Three-index conditions on a few orbitals: hydrazine (H₂NNH₂) with N1–N2 at 2.4 Å, (6e, 6o)

The model geometry is C2, with these bond lengths in Å: N1–N2 1.40; N1–H1, N2–H3 1.02; N1–H2, N2–H4 1.01. Angles: H1–N1–N2 114°, H2–N1–N2 110°. Dihedrals: H1–N1–N2–H3 −32°, H2–N1–N2–H3 91°. From there N1–N2 is set to 2.4 Å, the pieces moving rigidly. H is the Coulomb Hamiltonian of 6 electrons in the 6 natural orbitals of a ¹A CASSCF/cc-pVDZ solution, with 6 inner orbitals (3 a, 3 b) kept full. This finite model is defined by its integrals in double precision, and its lower bounds say nothing about the continuum.

Orbitals (C2 labels; main atomic weights):
1 (a): σ(N1–H1, N2–H3); N 2p 55%, H1/H3 1s 37%
2 (b): σ(N1–H1, N2–H3); N 2p 55%, H1/H3 1s 38%
3 (a): σ(N1–N2); N 2p 99%
4 (b): σ*(N1–N2); N 2p 96%
5 (b): σ*(N1–H1, N2–H3); H1/H3 1s 57%, N 2p 30%
6 (a): σ*(N1–H1, N2–H3); H1/H3 1s 57%, N 2p 27%

The determinant Φ with occupations |222000⟩ lies at −110.9810 hartree. E is H's lowest singlet eigenvalue, in millihartree (mEh) from there, and −E will be called the correlation energy. On which orbitals must T1 and T2′ be imposed to mend the DQG lower bound?

Energy bounds are rounded outwards (lower ones down, upper ones up). The gaps and percentages that follow come from the printed numbers.

⟨H⟩ is linear in the one- and two-electron density matrices (the moments), so its minimum under conditions that every state obeys is a lower bound, here certified in interval arithmetic. The minimizing moments are called the optimum. With annihilators a, occupations n = a†a and their total N, ⟨B†B⟩ ≥ 0 for any linear combination B of monomials aa (D), a†a† (Q) or a†a (G). For aaa (T1) or a†aa (T2), the three-electron terms cancel in ⟨B†B + BB†⟩ ≥ 0. T2′ is ⟨B†B + CC†⟩ ≥ 0, where C is of type a†aa and B adds single annihilators to it. The moments are spin-invariant, and obey the sum rules ⟨X(N − 6)⟩ = ⟨XS_z⟩ = 0 for X = 1 or a†a.

Full CI (92 ¹A functions) gives a state Ψ with the leading weights |222000⟩ 0.711, |220200⟩ 0.265, |112011⟩ 0.0069, |110211⟩ 0.0028, |121110⟩ 0.0020, |211101⟩ 0.0019 and occupations 1.978, 1.978, 1.454, 0.546, 0.022, 0.022. Ψ proves E ≤ −179.7858 and is numerically exact, so a lower bound's gap to that is its own slack. DQG gives E ≥ −184.05 in 0.2 s, a gap of 4.2642 mEh, or 2.4% of the correlation energy.

Restricted to k orbitals, T1 and T2′ are matrices with one row for each operator, or k(2k² − k + 1) spin-adapted rows. The DQG optimum, with (uncertified) occupations 1.976, 1.975, 1.460, 0.541, 0.024, 0.024, violates them by over 10⁻⁵ on 6 of the 15 pairs, 20 of the 20 triples and 15 of the 15 quadruples of orbitals. An eigenvalue is the least value of a condition's mean square over B with coefficients of norm 1. Each line below adds the conditions on one of the most violated sets to DQG, or on all sets of a size at once, as separate matrices.
orbitals | rows | lowest eigenvalue | E ≥ | DQG gap closed
{1,4} | 14 | −0.00070 | −184.05 | 0%
{3,5} | 14 | −0.00055 | −184.05 | 0%
{3,4,5} | 48 | −0.0021 | −184.00 | 1.2%
{1,3,4} | 48 | −0.0021 | −183.97 | 1.9%
{2,3,4} | 48 | −0.0017 | −183.91 | 3.3%
{1,3,4,5} | 116 | −0.0068 | −183.29 | 18%
{2,3,4,6} | 116 | −0.0065 | −183.28 | 18%
{3,4,5,6} | 116 | −0.0022 | −183.88 | 4.0%
{2,3,4,5} | 116 | −0.0022 | −183.86 | 4.5%
all pairs | 210 | – | −184.04 | 0.2%
all triples | 960 | – | −183.73 | 7.5%
all quadruples | 1740 | – | −181.664 | 56%

Now grow the best of those quadruples, 2 [σ(N1–H1, N2–H3)], 3 [σ(N1–N2)], 4 [σ*(N1–N2)] and 6 [σ*(N1–H1, N2–H3)], by adding each time the orbital that exposes the lowest eigenvalue. The DQG optimum violates T1 on the set. Take B₁ = a₆↑a₃↓a₃↑ and B₂ = a₄↑a₃↑a₂↓ (braces are anticommutators).
rounded mean of | Ψ | DQG
{B₁†, B₁} = n₃↑n₃↓n₆↑ + (1−n₃↑)(1−n₃↓)(1−n₆↑) = 1 − n₃↑ − n₃↓ − n₆↑ + n₃↑n₃↓ + n₃↑n₆↑ + n₃↓n₆↑ | 0.2751 | 0.2726
{B₂†, B₂} = n₂↓n₃↑n₄↑ + (1−n₂↓)(1−n₃↑)(1−n₄↑) | 0.0015 | 0.0003
{B₁†, B₂} = −[n₃↑ + (1−n₃↑)]a†₃↓a†₆↑a₄↑a₂↓ = −a†₃↓a†₆↑a₄↑a₂↓ | 0.0132 | 0.0218
In the last column the cross term's size exceeds the Cauchy–Schwarz limit √(0.2726×0.0003) = 0.0090. For B = B₁ − 8B₂, ⟨B†B + BB†⟩ = 0.2726 + 64×0.0003 − 16×0.0218 = −0.0570, against 0.1599 in Ψ.
The DQG optimum violates T2′ on the set. Take B₁ = a†₆↓a₄↑a₂↑ and B₂ = a†₄↓a₄↑a₃↑.
rounded mean of | Ψ | DQG
{B₁†, B₁} = n₂↑n₄↑(1−n₆↓) + (1−n₂↑)(1−n₄↑)n₆↓ = n₆↓ + n₂↑n₄↑ − n₂↑n₆↓ − n₄↑n₆↓ | 0.2713 | 0.2679
{B₂†, B₂} = n₃↑n₄↑(1−n₄↓) + (1−n₃↑)(1−n₄↑)n₄↓ | 0.0020 | 0.0004
{B₁†, B₂} = −[n₄↑ + (1−n₄↑)]a†₂↑a†₄↓a₆↓a₃↑ = −a†₂↑a†₄↓a₆↓a₃↑ | 0.0132 | 0.0218
In the last column the cross term's size exceeds the Cauchy–Schwarz limit √(0.2679×0.0004) = 0.0104. For B = B₁ − 8B₂, ⟨B†B + BB†⟩ = 0.2679 + 64×0.0004 − 16×0.0218 = −0.0553, against 0.1881 in Ψ. With 116 rows on {2,3,4,6} (0.2 s), E ≥ −183.28: 18% of the DQG gap is closed.

Adding orbital 1 or 5 would expose an eigenvalue of −0.0044 or −0.0036, so 1 [σ(N1–H1, N2–H3)] is next. The previous optimum violates T1 on the enlarged set. Take B₁ = a₃↑a₁↓a₁↑ and B₂ = a₄↓a₄↑a₃↑.
rounded mean of | Ψ | optimum
{B₁†, B₁} = n₁↑n₁↓n₃↑ + (1−n₁↑)(1−n₁↓)(1−n₃↑) = 1 − n₁↑ − n₁↓ − n₃↑ + n₁↑n₁↓ + n₁↑n₃↑ + n₁↓n₃↑ | 0.7169 | 0.7194
{B₂†, B₂} = n₃↑n₄↑n₄↓ + (1−n₃↑)(1−n₄↑)(1−n₄↓) | 0.0001 | 0.0002
{B₁†, B₂} = [n₃↑ + (1−n₃↑)]a†₁↑a†₁↓a₄↓a₄↑ = a†₁↑a†₁↓a₄↓a₄↑ | −0.0046 | −0.0337
In the last column the cross term's size exceeds the Cauchy–Schwarz limit √(0.7194×0.0002) = 0.0120. For B = B₁ + 14B₂, ⟨B†B + BB†⟩ = 0.7194 + 196×0.0002 − 28×0.0337 = −0.1850, against 0.6077 in Ψ.
The previous optimum violates T2′ on the enlarged set. Take B₁ = a†₂↓a₃↑a₁↑ and B₂ = a†₁↓a₃↑a₂↑.
rounded mean of | Ψ | optimum
{B₁†, B₁} = n₁↑(1−n₂↓)n₃↑ + (1−n₁↑)n₂↓(1−n₃↑) = n₂↓ − n₁↑n₂↓ + n₁↑n₃↑ − n₂↓n₃↑ | 0.0050 | 0.0045
{B₂†, B₂} = (1−n₁↓)n₂↑n₃↑ + n₁↓(1−n₂↑)(1−n₃↑) | 0.0049 | 0.0024
{B₁†, B₂} = −[n₃↑ + (1−n₃↑)]a†₁↑a†₁↓a₂↓a₂↑ = −a†₁↑a†₁↓a₂↓a₂↑ | −0.0049 | −0.0045
In the last column the cross term's size exceeds the Cauchy–Schwarz limit √(0.0045×0.0024) = 0.0033. For B = B₁ + B₂, ⟨B†B + BB†⟩ = 0.0045 + 0.0024 − 2×0.0045 = −0.0021, against 0.0001 in Ψ. With 230 rows on {1,2,3,4,6} (0.4 s), E ≥ −182.65: 33% of the DQG gap is closed.

Orbital 5 [σ*(N1–H1, N2–H3)] comes last. The previous optimum violates T1 on the enlarged set. Take B₁ = a₃↓a₃↑a₁↑, B₂ = a₄↓a₄↑a₁↑ and B₃ = a₅↓a₄↑a₃↑.
rounded mean of | Ψ | optimum
{B₁†, B₁} = n₁↑n₃↑n₃↓ + (1−n₁↑)(1−n₃↑)(1−n₃↓) = 1 − n₁↑ − n₃↑ − n₃↓ + n₁↑n₃↑ + n₁↑n₃↓ + n₃↑n₃↓ | 0.7209 | 0.7262
{B₂†, B₂} = n₁↑n₄↑n₄↓ + (1−n₁↑)(1−n₄↑)(1−n₄↓) | 0.2751 | 0.2705
{B₃†, B₃} = n₃↑n₄↑n₅↓ + (1−n₃↑)(1−n₄↑)(1−n₅↓) | 0.0015 | 0.0013
{B₁†, B₂} = [n₁↑ + (1−n₁↑)]a†₃↑a†₃↓a₄↓a₄↑ = a†₃↑a†₃↓a₄↓a₄↑ | −0.4430 | −0.4415
{B₁†, B₃} = −[n₃↑ + (1−n₃↑)]a†₁↑a†₃↓a₅↓a₄↑ = −a†₁↑a†₃↓a₅↓a₄↑ | −0.0196 | −0.0317
{B₂†, B₃} = [n₄↑ + (1−n₄↑)]a†₁↑a†₄↓a₅↓a₃↑ = a†₁↑a†₄↓a₅↓a₃↑ | 0.0131 | 0.0221
For B = B₁ + 2B₂ − 3B₃, the last column gives ⟨B†B + BB†⟩ = 0.7262 + 4×0.2705 + 9×0.0013 − 4×0.4415 + 6×0.0317 − 12×0.0221 = −0.0211, against 0.0232 in Ψ.
The previous optimum violates T2′ on the enlarged set. Take B₁ = a†₁↓a₄↓a₄↑, B₂ = a†₁↓a₃↓a₃↑ and B₃ = a†₅↑a₄↑a₃↑.
rounded mean of | Ψ | optimum
{B₁†, B₁} = (1−n₁↓)n₄↑n₄↓ + n₁↓(1−n₄↑)(1−n₄↓) = n₁↓ − n₁↓n₄↑ − n₁↓n₄↓ + n₄↑n₄↓ | 0.7208 | 0.7259
{B₂†, B₂} = (1−n₁↓)n₃↑n₃↓ + n₁↓(1−n₃↑)(1−n₃↓) | 0.2751 | 0.2703
{B₃†, B₃} = n₃↑n₄↑(1−n₅↑) + (1−n₃↑)(1−n₄↑)n₅↑ | 0.0016 | 0.0017
{B₁†, B₂} = [(1−n₁↓) + n₁↓]a†₄↑a†₄↓a₃↓a₃↑ = a†₄↑a†₄↓a₃↓a₃↑ | −0.4430 | −0.4415
{B₁†, B₃} = −[n₄↑ + (1−n₄↑)]a†₄↓a†₅↑a₃↑a₁↓ = −a†₄↓a†₅↑a₃↑a₁↓ | −0.0196 | −0.0317
{B₂†, B₃} = [n₃↑ + (1−n₃↑)]a†₃↓a†₅↑a₄↑a₁↓ = a†₃↓a†₅↑a₄↑a₁↓ | 0.0131 | 0.0221
For B = B₁ + 2B₂ − 3B₃, the last column gives ⟨B†B + BB†⟩ = 0.7259 + 4×0.2703 + 9×0.0017 − 4×0.4415 + 6×0.0317 − 12×0.0221 = −0.0186, against 0.0240 in Ψ. With 402 rows on {1,2,3,4,5,6} (1.1 s), E ≥ −179.8249: 99.1% of the DQG gap is closed, and 0.0391 mEh (0.022% of the correlation energy) is left.

Leaving one orbital out loses part of the full gain, from DQG to T1 and T2′ on all orbitals:
orbital | occupation in Ψ | E ≥ | share of the full gain lost
1 [σ(N1–H1, N2–H3)] | 1.978 | −182.79 | 70%
2 [σ(N1–H1, N2–H3)] | 1.978 | −182.82 | 71%
3 [σ(N1–N2)] | 1.454 | −183.55 | 88%
4 [σ*(N1–N2)] | 0.546 | −183.58 | 89%
5 [σ*(N1–H1, N2–H3)] | 0.022 | −182.65 | 67%
6 [σ*(N1–H1, N2–H3)] | 0.022 | −182.61 | 66%